The Hartree–Fock weight in PH₃⁺, from energy moments

PH₃⁺ has three equal bonds from P, spaced evenly about the z axis at the polar angle ∠HPz, one of them in the yz plane. It has P–H = 1.41 Å and ∠HPz = 75°. Ĥ is the Coulomb Hamiltonian of 7 electrons (10 more are frozen) in 7 orbitals: 4a₁² 2e⁴ 5a₁¹ of Hartree–Fock (ROHF) in cc-pVDZ, and the 3 virtual combinations closest to the STO-3G space. Its rounded integrals define a finite-basis problem, not the continuum one. Energies are in mEh, with totals counted from E(ROHF) = −342.152 Eh. The spin-averaged Fock levels are 4a₁ −1150 (65% on P), 2e −846 (54% on H), 5a₁ −473 (95% on P), 6a₁ 82 (60% on H) and 3e 173 (54% on P). Percentages are uncertified weights of orbitals on sets of like atoms and, below, of vectors in excitations i → a of the ROHF determinant (only the largest are listed).

ψ is the lowest of 404 ²A′ states (in Cs), with energy E₀. Bound w = |⟨Φ|ψ⟩|², for the ROHF determinant Φ, from its Lanczos coefficients a_k (diagonal) and b_k, which encode its energy moments, and a sharp floor under the second level. Bounds are rounded outwards. Widths are taken from the printed bounds; other table entries, intermediate steps and diagnostics use unrounded values.

As exceptions, (V/D)², the share of the variance and the share of the slack come from the printed numbers.

The second ²A′ level (93% 2e → 5a₁), rounded down, is β = 202. A verified Cholesky factorization of Ĥ − β plus a rank-one term proves that only ψ lies below it (this step needs the whole matrix, and is not timed below). So w is Φ's whole weight below 202. These are the heaviest excitations in ψ, each with the norm V and mean energy D of its part of ĤΦ, and the first-order weight (V/D)² (all uncertified):
excitation | coupling V | energy D | (V/D)² | weight in ψ
2e² → 3e² | 138 | 1407 | 0.0096 | 0.010
4a₁ 2e → 6a₁ 3e | 119 | 1747 | 0.0046 | 0.0071
2e² → 6a₁ 3e | 84 | 1364 | 0.0038 | 0.0047
2e² → 6a₁² | 82 | 1325 | 0.0038 | 0.0045
2e → 3e | 14 | 605 | 0.00054 | 0.0013

Their V² make up 77% of the variance, b₁² = 247.49². With a₁ = 0, Cantelli's inequality gives w ≥ 202²/(202² + 247.49²) ≈ 0.399. Next, a₂ = 1383.58, so the Ritz values are 691.79 ∓ √(691.79² + 247.49²) = −42.94 and 1426.52. As E₀ is below the first, averaging (Ĥ − 1426.52)² in Φ gives w ≤ (247.49² + 1426.52²)/1469.46² ≈ 0.971 (Gauss). For the other side, the pivots of the Lanczos matrix minus β start from d₁ = −202, with d₂ = 1383.58 − 202 + 247.49²/202 = 1484.8. Closing the chain with a* = β + b₂²/d₂ = 202 + 437.66²/1484.8 = 331.0 makes β an eigenvalue, with the levels −63.7, 202 and 1576.3 (Gauss–Radau) and the lowest eigenvector (1, −0.2573, 0.2853). No spectrum with these moments has less weight below β (Chebyshev–Markov–Stieltjes), so w ≥ 1/(1 + 0.2573² + 0.2853²) ≈ 0.871.

Repeating this for 8 steps (0.6 ms to find a_k and b_k), the lowest levels also enclose E₀ (Lehmann, Ritz). The last column uses the uncertified w = 0.96357:
k | a_k | b_k | d_k | a* | E₀ ≥ | E₀ ≤ | w ≥ | w ≤ | width/(1 − w)
1 | 0 | 247 | −202 | −101 | −303.3 | 0 | 0.399 | 1 | 16
2 | 1384 | 438 | 1485 | 331 | −63.7 | −42.9 | 0.871 | 0.971 | 2.7
3 | 2116 | 771 | 1785 | 535 | −48.5 | −45.6 | 0.949 | 0.966 | 0.47
4 | 2168 | 1032 | 1632 | 854 | −46.77 | −46.10 | 0.9597 | 0.9646 | 0.13
5 | 2312 | 1105 | 1458 | 1039 | −46.45 | −46.23 | 0.9622 | 0.9640 | 0.049
6 | 2421 | 955 | 1382 | 862 | −46.342 | −46.279 | 0.96309 | 0.96371 | 0.017
7 | 2433 | 942 | 1571 | 767 | −46.308 | −46.292 | 0.96343 | 0.96362 | 0.0052
8 | 2307 | 1093 | 1540 | 977 | −46.3001 | −46.2953 | 0.963531 | 0.963592 | 0.0017

At k = 3, 86% of the slack is in the lower bound, whose spectrum puts 0.020 at 202. The true second level has no weight, and the heaviest excited levels have 0.0036 at 1100 (44% 2e 5a₁ → 6a₁ 3e), 0.0057 at 1177 (29% 2e² → 6a₁²) and 0.0078 at 1223 (15% 4a₁ 5a₁ → 6a₁²), uncertified. Lowering β to 78 or 3 would leave w ≥ 0.912 or 0.723. Knowing E₀ = −46.30 would give Eckart's w ≥ 202/248.30 ≈ 0.813, and Gordon's w ≤ 1/(1 + (46.30/247.49)²) ≈ 0.967, and then [0.953, 0.965] at k = 2, [0.9619, 0.9638] at k = 3 and [0.96310, 0.96364] at k = 4.

Varying P–H, with new orbitals each time:
P–H | b₁ | a₂ | b₂ | β | w ≥ (Cantelli) | w at k = 2 | w later | heaviest excitation
1.20 Å | 241 | 1736 | 457 | 261 | 0.539 | [0.930, 0.982] | [0.9757, 0.9787] at k = 4 | 0.64% 2e² → 3e²
1.41 Å | 247 | 1384 | 438 | 202 | 0.399 | [0.871, 0.971] | [0.9597, 0.9646] at k = 4 | 1.0% 2e² → 3e²
1.60 Å | 253 | 1136 | 437 | 141 | 0.237 | [0.759, 0.957] | [0.9398, 0.9431] at k = 5 | 1.5% 2e² → 3e²
1.90 Å | 260 | 862 | 447 | 39 | 0.022 | [0.388, 0.929] | [0.8848, 0.8864] at k = 7 | 2.7% 2e² → 3e²
2.30 Å | 267 | 647 | 463 | −80 | none | [0.001, 0.886] | [0.7443, 0.7488] at k = 10 | 4.6% 2e² → 3e²

So w falls at each step from 1.20 Å to 2.30 Å.